Weighted clusters for the spin-1/2 J–Q model on a six-coordinated tetragonal net, J = (1, 1), Q = 2

Spins 1/2 sit on an infinite six-coordinated tetragonal net. Its 3D cell has four sites (A1 to A4), and A4(1,0,0) is A4 shifted by (1,0,0) cells. Each cell's twelve bonds form two symmetry classes:
class 1, J₁ = 1: A1–A4, A1–A4(1,0,0), A2–A3, A2–A3(0,−1,0) (making chains)
class 2, J₂ = 1: A1–A2, A1–A2(0,1,0), A1–A2(0,0,1), A1–A2(1,0,1), A3–A4, A3–A4(1,0,0), A3–A4(0,0,−1), A3–A4(0,1,−1) (making separate nets)
H = Σ J Sᵢ·Sⱼ − Q Σ R counts each bond once, with Q = 2 and ħ = 1. Each cell has a term R on the rings A1–A2–A3–A2(0,1,0), A1–A2(1,0,1)–A1(1,0,0)–A4(1,0,0), A1–A4–A3–A4(1,0,0) and A2–A3(0,−1,0)–A4(0,0,−1)–A3. On a ring 1–2–3–4, R = Π₁₂Π₃₄ + Π₁₄Π₂₃, with the singlet projector Πᵢⱼ = 1/4 − Sᵢ·Sⱼ. Bound the ground-state energy per site, e.

Bounds are rounded outwards (lower ones down, upper ones up). Unless stated otherwise, gaps and percentages come from the printed numbers.

Let c₁, c₂ be the means of ⟨S·S⟩ over each class and r that of ⟨R⟩ over the rings. Then e = c₁ + 2c₂ − 2r. One bond has S·S = −3/4, 1/4 at total spin 0, 1, with levels −0.75, 0.25. R lies between 0 and 3/2. Term by term, e ≥ −3 × 0.75 − 3 = −5.2500.

Any state bounds e from above. These repeat a unit along the given cell vectors, perhaps with commuting or disjoint gates on top, so that interval arithmetic can evaluate them on the infinite lattice.
optimized unit | repeated by | e ≤
four unentangled spins | (1,0,0) (0,1,0) (0,0,1) | −1.75 + 10⁻⁶
one 16-site cluster | (1,0,1) (1,0,−1) (1,−2,1) | −2.0280
one 16-site cluster joined by four 4-site gates | (1,1,−1) (1,0,1) (1,−2,1) | −2.1317

For Anderson's cluster bound, spread one cell's total couplings, 4 for c₁, 8 for c₂ and −8 for r, over the matching terms in a cluster, to make an operator W. Averaged over its symmetry copies, ⟨W⟩ = 4e in the ground state, so e ≥ λ/4 for its lowest eigenvalue λ. The weights can be tuned, and other terms added with weights that cancel over equivalent places, since neither changes that average. These are six of 50 clusters tried with tuned weights, each the best trade-off of bound and simplicity in its size range, except V, picked as a weaker contrast:
I, A1 with four of its six neighbours and one further site: A1, A4, A4(1,0,0), A3, A2, A2(0,1,0)
II, A1 with its six neighbours and one further site: A1, A4, A4(1,0,0), A3, A2, A2(0,1,0), A2(0,0,1), A2(1,0,1)
III, A1 with its six neighbours and four further sites: A1, A4(1,0,0), A4, A2, A2(0,1,0), A3, A2(1,0,1), A2(0,0,1), A1(1,0,0), A3(0,0,1), A3(0,−1,1)
IV, a class-1 bond with its ten neighbours and one further site: A1, A4, A3, A4(1,0,0), A2, A2(0,1,0), A2(0,0,1), A1(−1,0,0), A3(0,0,1), A3(0,−1,1), A3(−1,0,0), A2(1,0,1), A1(1,0,0)
V, A1 with its six neighbours and six further sites: A1, A4, A4(1,0,0), A2(0,0,1), A2(1,0,1), A2, A2(0,1,0), A1(1,0,0), A1(−1,0,0), A3(0,0,1), A3(1,0,1), A3(0,−1,1), A3(1,−1,1)
VI, A1 with its six neighbours and nine further sites: A1, A4, A4(1,0,0), A3, A2, A2(0,1,0), A2(0,0,1), A2(1,0,1), A1(1,0,0), A1(−1,0,0), A3(1,0,0), A3(−1,0,0), A3(0,0,1), A3(1,0,1), A3(0,−1,1), A3(1,−1,1)

The table has certified lower bounds on e, with the number of free weights in brackets. The gap is from a row's best bound to the best trial state's energy, relative to 1.8817, that state's depth below the infinite-temperature energy −0.25.
cluster | sites | bonds by class | equal weights | tuned weights | added pair terms | added four-site terms | gap | seconds
I | 6 | 4+4 | −3.0092 | none free | none free | none free | 47% | <0.1
II | 8 | 4+6 | −2.8569 | −2.6138 (4) | −2.6103 (6) | −2.6103 (12) | 25% | 0.2
III | 11 | 7+9 | −3.1157 | −2.5359 (13) | −2.5090 (26) | not run | 20% | 5
IV | 13 | 8+11 | −2.8006 | −2.5043 (17) | −2.4675 (43) | not run | 18% | 22
V | 13 | 8+10 | −2.9150 | −2.5550 (6) | −2.5194 (13) | not run | 21% | 3
VI | 16 | 10+14 | −2.6924 | −2.4667 (11) | −2.4155 (28) | not run | 15% | 47
On VI, tuned weights close 40% of the gap from −2.6924 and added pair terms 9.1%. The 11 sites of III beat the 13 of V by 0.0104.

Number the sites of VI from 1 to 16. Each row's terms share its weight evenly.
for | terms | equal weight | mean in a ground state of that W | tuned weight
c₁ | 1–2, 1–3 | 0.8 | −0.240 | 6.4
c₁ | 2–10, 3–9 | 0.8 | −0.255 | 0.6
c₁ | 4–5, 4–6 | 0.8 | −0.460 | −1.9
c₁ | 7–13, 7–15, 8–14, 8–16 | 1.6 | −0.420 | −1.1
c₂ | 1–5, 1–6 | 8/7 | −0.393 | 2.8
c₂ | 1–7, 1–8 | 8/7 | −0.183 | 3.6
c₂ | 2–4, 3–4 | 8/7 | −0.196 | 0.2
c₂ | 2–12, 3–11 | 8/7 | −0.171 | 2.1
c₂ | 2–13, 2–15, 3–14, 3–16 | 16/7 | −0.409 | 1.5
c₂ | 7–10, 8–9 | 8/7 | −0.339 | −2.2
r | 1–2–4–3 | −4/3 | 0.527 | −1.3
r | 1–8–9–3, 10–7–1–2 | −8/3 | 0.631 | −3.2
r | 1–5–4–6 | −4/3 | 1.155 | −1.9
r | 7–15–2–13, 8–16–3–14 | −8/3 | 1.128 | −1.6
Equal weights let r be 0.527 on 1–2–4–3 but 1.155 on the equivalent 1–5–4–6. Tuning gives these two terms the weights −1.3 and −1.9, and both means become 0.766 in a mixture of the tuned W's lowest states. For total Sᶻ = 0, 1, 2, 3, 4, W's lowest levels are −9.8667, −9.8667, −9.8667, −9.5257, −9.1633, and no other sector goes below the least of them. With these rounded weights, interval Cholesky factorization proves W ≥ −9.8668, so e ≥ −2.4667.

That optimum still tells apart operators that the lattice makes equivalent. Added terms equalize the sets (a), (b) and (c) in turn, each the best of up to four tried, using seven of the 17 further free weights.
set | added terms | mean just before its turn | weight
(a) | S·S on 1–9, 1–10 | 0.197 | −1.53
(a) | S·S on 2–3 | 0.191 | −0.41
(a) | S·S on 5–6 | 0.250 | 0.82
(a) | S·S on 13–15, 14–16 | 0.250 | 1.12
(b) | S·S on 1–13, 1–14, 1–15, 1–16 | 0.192 | −4.08
(b) | S·S on 2–5, 2–6, 3–5, 3–6 | 0.208 | 1.56
(b) | S·S on 9–14, 9–16, 10–13, 10–15 | 0.223 | 2.52
(c) | S·S on 1–11, 1–12 | 0.188 | −0.92
(c) | S·S on 2–8, 3–7 | 0.199 | 0.36
(c) | S·S on 4–9, 4–10 | 0.207 | 0.56
The 14 earlier weights are now 5.67, 0.74, −1.72, −0.69, 3.08, 2.7, −0.22, 2.06, 2.39, −2.01, −1.65, −3.29, −1.77, −1.29. With this rounding, W ≥ −9.6808, so e ≥ −2.4202, a gain of 0.0465. With unrounded weights, the three steps bring 59%, 37% and 4% of the gain. The table's −2.4155 comes from a separate certificate, with all 28 free weights tuned to seven decimals.

The best lower bound is the table's entry for VI with added pair terms, whose certificate isn't printed. So −2.4155 ≤ e ≤ −2.1317, which is 0.3817 to 0.6655 below the unentangled state's −1.75. Diagonalizing 20 sites with periods (1,0,2) (1,−1,0) (0,2,−1) gives an uncertified −2.3740.
uncertified mean | optimum of cluster VI | best trial state | difference × coefficient in e
c₁ | −0.3429 | −0.3428 | 0.0001
c₂ | −0.2880 | −0.2504 | 0.0752
r | 0.7482 | 0.6441 | 0.2082
The last column adds up to 0.2835, which differs from cluster VI's gap of 0.2838 owing to rounding.

Retuning cluster IV, without added terms, at other values of Q gives these bounds, beside its uncertified means:
Q | e ≥ | c₁ | c₂ | r
0.5 | −1.3586 | −0.35 | −0.32 | 0.74
1 | −1.7355 | −0.35 | −0.31 | 0.76
1.5 | −2.1183 | −0.36 | −0.30 | 0.77
2.5 | −2.8922 | −0.36 | −0.30 | 0.78
3 | −3.2814 | −0.36 | −0.29 | 0.78
4 | −4.0623 | −0.36 | −0.29 | 0.78
Used as a trial state at another Q, the original ground state has energy e + (−r)(Q − 2), which can't be below that row's bound. Since e ≤ −2.1317, Q = 4 gives r ≤ (−4.0623 + 2.1317)/(−2) ≤ 0.966 and Q = 0.5 gives r ≥ (−1.3586 + 2.1317)/1.5 ≥ 0.515.